A four-state model of the dipole moment μ_y of uracil, bounded by hand

Uracil, C₄H₄N₂O₂, is the planar ring NH–C(O)–NH–C(O)–CH–CH, numbered 1 to 6 in that order, with O7 on C2 and O8 on C4. The ring atoms lie on a circle in the yz plane, with z pointing from its centre to N1 and numbers increasing from +z towards +y, and outside bonds are radial. It has N1–C2 = 1.39, C2–N3 = 1.39, N3–C4 = 1.40, C4–C5 = 1.47, C5–C6 = 1.36, C6–N1 = 1.37, C2–O7 = 1.22, C4–O8 = 1.22, N–H = 1.01 and C–H = 1.09 Å. Take the Coulomb Hamiltonian Ĥ of 10 π electrons (48 more are frozen) in 8 orbitals: π₁² π₂² π₃² π₄² π₅² of Hartree–Fock (RHF) in cc-pVDZ, and the 3 virtual π combinations closest to the STO-3G space. A is the dipole moment μ_y, Σqy over all charges q, about the centre of nuclear charge (in D).

Keep only the RHF determinant Φ and the normalized parts π₅² → π₆² of ĤΦ, π₅ → π₇ of AΦ and π₅² → π₆ π₈ of ĤΦ. In that order, rounding defines a finite model. With rows separated by semicolons, the energy above Φ's, in 0.01 Eh, is
H = [0, 6, 0, 5; 6, 66, −2, −7; 0, −2, 42, 5; 5, −7, 5, 95],
and A = −3.235 + 0.1B, with
B = [0, 0, 31, 0; 0, −1, 0, 45; 31, 0, −74, 0; 0, 45, 0, −23].
Enclose ⟨B⟩ in the lowest eigenvector ψ of H, whose eigenvalue is E₀. Bounds are rounded outwards.

The bounds on s² and 2sΔ, and the second proof's energy U, are rounded up before they are used. Widths and the percentage come from the printed numbers.

Without its first row and column, H has Gershgorin discs that start at 66 − 2 − 7 = 57, 42 − 2 − 5 = 35 and 95 − 7 − 5 = 83. By interlacing, its second eigenvalue is at least β = 35. The discs of B give −105 ≤ B ≤ 44. A trial vector with mean energy U and variance σ² is within an angle of ψ whose sine s obeys s² ≤ σ²/(σ² + (β − U)²). If B has mean b and variance Δ² in it, splitting ψ along and across it gives b − 2sΔ − s²(b + 105) ≤ ⟨B⟩ ≤ b + 2sΔ + s²(44 − b).

Φ itself has U = b = 0, σ² = 6² + 5² = 61 and Δ² = 31² = 961. So s² ≤ 61/(61 + 35²) ≈ 0.0475, 2sΔ ≤ 13.6, and ⟨B⟩ lies in [−19, 16].

First-order perturbation theory gives (1, −6/66, 0/42, −5/95), and 20 times that rounds to v = (20, −2, 0, −1). Then v·v = 405, Hv = (−17, −5, −1, 19) and Bv = (0, −43, 620, −67), so U = −349/405 ≈ −0.861728, σ² = 676/405 − U² ≈ 0.92656, b = 153/405 ≈ 0.378 and Δ² = 390738/405 − b² ≈ 964.6. So s² ≤ 0.92656/(0.92656 + 35.862²) ≈ 0.000720, 2sΔ ≤ 1.67, and ⟨B⟩ lies in [−1.4, 2.1].

Correcting each entry but the first by its residual over H_ii − U gives (20, −2 + 6.7/66.9, 1/42.9, −1 − 18.1/95.9), and 5 times that rounds to v = (100, −9, 0, −6). Then v·v = 10117, Hv = (−84, 48, −12, −7) and Bv = (0, −261, 3100, −267), so U = −8790/10117 ≈ −0.868835, σ² = 9553/10117 − U² ≈ 0.18938, b = 3951/10117 ≈ 0.391 and Δ² = 9749410/10117 − b² ≈ 963.5. So s² ≤ 0.18938/(0.18938 + 35.869²) ≈ 0.000148, 2sΔ ≤ 0.756, and ⟨B⟩ lies in [−0.4, 1.2].

A second proof needs no gap. If H + λB − L is positive, its mean in ψ gives λ⟨B⟩ ≥ L − E₀ ≥ L − U, with U = −0.8688 from the last v. Each L is just under the lowest eigenvalue of H + λB, found numerically, at the best of 12 round λ of each sign. For λ = 0.01 and L = −0.8682 that matrix is [0.8682, 6, 0.31, 5; 6, 66.8582, −2, −6.55; 0.31, −2, 42.1282, 5; 5, −6.55, 5, 95.6382]. Eliminating from the last row up, exactly but shown rounded, leaves [0.6068, 6.34244, 0.0486; 6.34244, 66.40961, −1.65756; 0.0486, −1.65756, 41.8668], then [0.60674, 6.34436; 6.34436, 66.34398], and finally 0.60674 − 6.34436²/66.34398 ≈ 4×10⁻⁵. All pivots are positive, so ⟨B⟩ ≥ (−0.8682 + 0.8688)/0.01 = 0.06.

For λ = −0.01 and L = −0.8795 that matrix is [0.8795, 6, −0.31, 5; 6, 66.8895, −2, −7.45; −0.31, −2, 43.6195, 5; 5, −7.45, 5, 96.1095]. Eliminating from the last row up, exactly but shown rounded, leaves [0.61938, 6.38758, −0.57012; 6.38758, 66.31201, −1.61242; −0.57012, −1.61242, 43.35938], then [0.61188, 6.36638; 6.36638, 66.25205], and finally 0.61188 − 6.36638²/66.25205 ≈ 0.0001. All pivots are positive, so ⟨B⟩ ≤ (−0.8795 + 0.8688)/(−0.01) = 1.07.

The second proof's interval is 1.6 times narrower than the first proof's best. Together they put ⟨B⟩ in [0.06, 1.07], and this model's ⟨A⟩ in [−3.229, −3.128] D. Diagonalization (uncertified) gives E₀ = −0.8715, a second eigenvalue of 41.5 against β = 35, and ⟨B⟩ = 0.565, of whose size the width is 179%. With all ¹A′ states of these orbitals, ⟨A⟩ would be −2.90; the bounds cover neither the truncation nor the rounding.